Rydberg blockade on a 20-site patch of the kagome lattice, at detuning Δ = 0

20 atoms sit on a triangular grid of spacing 1 (dots are empty):
 .   .   .   1   .   .
   .   .   2   .   .
 3   4   5   6   7   .
   .   8   .   9   .
 .  10  11  12  13  14
   .   .  15   .  16
 .  17  18  19  20   .
A radius of 1.3 blockades 29 pairs. No such pair may be doubly excited. In units of half the Rabi frequency, H = −Σ σˣᵢ − Δk on the allowed configurations, where k counts excited atoms and Δ = 0. Bound the lowest energy E₀.

Bounds, including those on Hψ/ψ, ⟨k⟩ and the cliques' levels, are rounded outwards (lower ones down, upper ones up). Widths come from the printed bounds.

Keeping the blockade only inside the cliques {1,2}, {3}, {4,5,8}, {6,7,9}, {10}, {11,12,15}, {13,14,16}, {17,18}, {19,20} enlarges the space, which can only lower the energy. Each clique is then a superatom whose drive grows as √size, with lowest level −√3 > −1.733, −√2 > −1.415 and −√1 = −1, so E₀ ≥ −4×1.733 − 3×1.415 − 2×1 = −13.177.

Off-diagonal elements are ≤ 0, so E₀ ≥ min Hψ/ψ for any ψ > 0 (Barta). The N(k) configurations with k excitations leave at most F(k) atoms free to be excited. Take ψ = 0.66ᵏ. Then Hψ/ψ (last column) is lowest for an excited set that leaves the most free:
k | N | such a set | its free atoms | F | −k/0.66 − 0.66F ≥
0 | 1 | {} | {1…20} | 20 | −13.2
1 | 20 | {1} | {3…20} | 18 | −13.4
2 | 161 | {1,3} | {5…20} | 16 | −13.6
3 | 677 | {1,3,17} | {5…16,19,20} | 14 | −13.79
4 | 1617 | {1,3,5,7} | {10…20} | 11 | −13.33
5 | 2237 | {1,3,5,7,10} | {12…20} | 9 | −13.52
6 | 1749 | {1,3,5,7,10,17} | {12…16,19,20} | 7 | −13.72
7 | 715 | {1,3,5,7,10,12,14} | {17,18,19,20} | 4 | −13.25
8 | 129 | {1,3,5,7,10,12,14,17} | {19,20} | 2 | −13.45
9 | 7 | {1,3,5,7,10,12,14,17,19} | {} | 0 | −13.64
So this ψ gives E₀ ≥ −13.79. From above, ψ = 0.6ᵏ weights the rows by N×0.36ᵏ ≈ 1, 7.20, 20.9, 31.6, 27.2, 13.5, 3.81, 0.560, 0.0364, 0.000711. The unrounded weights give ⟨k⟩ ≥ 3.281, so E₀ ≤ −(2/0.6)⟨k⟩ ≤ −10.93.

Now let ψ be any function of k. Barta gives E₀ ≥ −13.53 if every ratio r(k) = ψ(k+1)/ψ(k) has F(k)r(k) ≤ 13.53 − k/r(k−1). Rounding each down:
  r(0) = 13.53/20 → 0.6765
  r(1) = (13.53 − 1/0.6765)/18 → 0.6695
  r(2) = (13.53 − 2/0.6695)/16 → 0.6589
  r(3) = (13.53 − 3/0.6589)/14 → 0.6412
  r(4) = (13.53 − 4/0.6412)/11 → 0.6628
  r(5) = (13.53 − 5/0.6628)/9 → 0.6651
  r(6) = (13.53 − 6/0.6651)/7 → 0.6441
  r(7) = (13.53 − 7/0.6441)/4 → 0.6655
  r(8) = (13.53 − 8/0.6655)/2 → 0.7544
and finally 13.53 − 9/0.7544 ≈ 1.6 ≥ 0. This is a tridiagonal eigenproblem with squared off-diagonals (k+1)F(k) = 20, 36, 48, 56, 55, 54, 49, 32, 18. Rayleigh's upper bound replaces F(k) by its mean (k+1)N(k+1)/N(k), giving 20, 2²×161/20 ≈ 32.2, 3²×677/161 ≈ 37.8, 4²×1617/677 ≈ 38.2, 5²×2237/1617 ≈ 34.6, 6²×1749/2237 ≈ 28.1, 7²×715/1749 ≈ 20.0, 8²×129/715 ≈ 11.5, 9²×7/129 ≈ 4.40.

Barta's and Rayleigh's bounds, each optimized separately, with parameters counted after symmetry and widths relative to the 11.2726 that driving provably gains:
  ψ(k), from the two tridiagonal eigenvalues (9 parameters): [−13.5271, −10.9549], 23%
  a factor per excited atom (20 parameters, 0.1 s): [−12.6201, −11.2431], 12%
  × a function of k (28 parameters, 0.3 s): [−12.1859, −11.2471], 8.3%
  × a factor per free atom (42 parameters, 1 s): [−11.4091, −11.2714], 1.2%
  × pair factors at distance 2 in the blockade graph (71 parameters, 5 s): [−11.3838, −11.2716], 1.0%
  eigenvector (all 7313 configurations): [−11.2727, −11.2726]

Elsewhere ψ(k) gives [−4.50, −4.17] at Δ = −4, [−25.02, −21.02] at Δ = 2 and [−180.90, −180.22] at Δ = 20. For large Δ the ends approach −9Δ − 18/Δ and −9Δ − 4.40/Δ.